A Landau-level droplet of seven spin-polarized fermions at L = 28 with Gaussian repulsion: bounds from smaller clusters

Seven spin-polarized fermions in the plane are restricted to one Landau level, with orbitals of angular momentum 0, 1, 2, … and total angular momentum L = 28, which leaves 15 states. A pair of relative angular momentum m (odd) has the energy V_m = (3/4)^m, as for a Gaussian potential in the lowest level. Bound the least interaction energy E.

Bounds are rounded outwards (lower ones down, upper ones up), the certificate's constant down, and the first term of each S(x) up. Gaps come from the printed numbers.

The energy is Σ V_m n_m, where n_m ≥ 0 is the mean number of pairs with that m, so conditions on the n_m bound it from below. The m of the 21 pairs sum to 7/2 times the part of L that isn't in the centre of mass, so Σ m n_m ≤ 7·28/2 = 98, a mean m ≤ 14/3. The optimum, on the convex hull of V_m, is n₃ = 3.5 and n₅ = 17.5, with V₃ = 27/64 and V₅ = 243/1024, so E ≥ 3.5·(27/64) + 17.5·(243/1024) → 5.62.

The guiding-centre structure factor at wave number √x is a mean square. Averaged over directions, that says S(x) = 3.5 exp(x/2) + Σ n_m L_m(x) ≥ 0, with Laguerre's L_m. With the first term rounded up, that optimum has S(0.7) ≈ 4.97 + 3.5·(−0.422) + 17.5·(−0.573) ≈ −6.5. Imposing it at 19 points up to x = 5 gives 7.36, at n₁ ≈ 5.55, n₃ ≈ 3.95, n₅ ≈ 0.0475, n₇ ≈ 11.33 and n₉ ≈ 0.112 (rounded afterwards). The rounded certificate is V_m ≥ 0.7426 − 0.0672 m + 0.305 L_m(0.7) + 0.00695 L_m(3) + 0.00101 L_m(4) for m = 1, 3, …, 27, so E ≥ 21·0.7426 − 0.0672·98 − 0.305·4.97 − 0.00695·15.69 − 0.00101·25.87 ≥ 7.35. The unrounded certificate, which isn't printed, proves the stronger 7.36.

Clusters give another bound. Let e_k(M) be the least energy of k particles with angular momentum M. Any k of the seven have the same energy per pair as the whole, and a mean internal M ≤ 28(k − 1)/6, so the lower convex hull of e_k over all M ≤ 28 bounds that energy. Only M near the mean are listed, but the hull also takes in the others, bounded by diagonalization or by the hull for k − 1.
k = 3, mean M ≤ 28/3: for M = 5 to 14, e₃ ≥ 1.6463, 1.3463, 1.3463, 1.178, 0.9, 0.9, 0.8222, 0.6023, 0.6023, 0.578. The hull rests on M = 9 and 12, so E ≥ (21/3)·[(8/9)·0.9 + (1/9)·0.6023] ≥ 6.06.
k = 4, mean M ≤ 14: for M = 9 to 19, e₄ ≥ 2.9164, 2.6189, 2.6189, 2.3539, 2.1856, 1.9264, 1.9264, 1.7992, 1.6661, 1.4251, 1.4251. The hull rests on M = 14, so E ≥ (21/6)·1.9264 ≥ 6.74.
k = 5, mean M ≤ 56/3: for M = 14 to 23, e₅ ≥ 4.4617, 4.1446, 4.1446, 3.9294, 3.6185, 3.4762, 3.218, 3.218, 3, 2.86. The hull rests on M = 15 and 20, so E ≥ (21/10)·[(4/15)·4.1446 + (11/15)·3.218] ≥ 7.27.
k = 6, mean M ≤ 70/3: for M = 19 to 28, e₆ ≥ 6.5078, 6.2014, 5.8679, 5.8679, 5.6232, 5.3783, 5.1067, 4.9861, 4.7162, 4.7162. The hull rests on M = 21 and 27, so E ≥ (21/15)·[(11/18)·5.8679 + (7/18)·4.7162] ≥ 7.58.

From above, the best single configuration, in the orbitals 1, 2, 3, 4, 5, 6, 7, has n₁, n₃, …, n₁₅ ≈ 5.86, 4.24, 4.17, 3.20, 2.02, 1.10, 0.42, 0 and, from all its unrounded n_m, E ≤ 7.81. Diagonalization gives 5.78, 4.15, 4.35, 3.18, 2.01, 1.10, 0.42, 0.01 and E ≤ 7.76.
bound | largest matrix | E ≥ | gap/7.76 | time
pairs | 1 | 5.62 | 28% | –
pairs and S(x) | 1 | 7.36 | 5.2% | 6 ms
k = 3 | 16 | 6.06 | 22% | 20 ms
k = 4 | 39 | 6.74 | 13% | 20 ms
k = 5 | 141 | 7.27 | 6.3% | 40 ms
k = 6 | 71 | 7.58 | 2.3% | 20 ms

For L = 25 to 30, the best of these methods, rerun at each L, put E in [8.27, 8.71], [8.03, 8.41], [7.81, 8.10], [7.58, 7.76], [7.36, 7.76], [7.14, 7.56]. So it falls strictly on reaching L = 28, where the lowest state can't be a centre-of-mass excitation.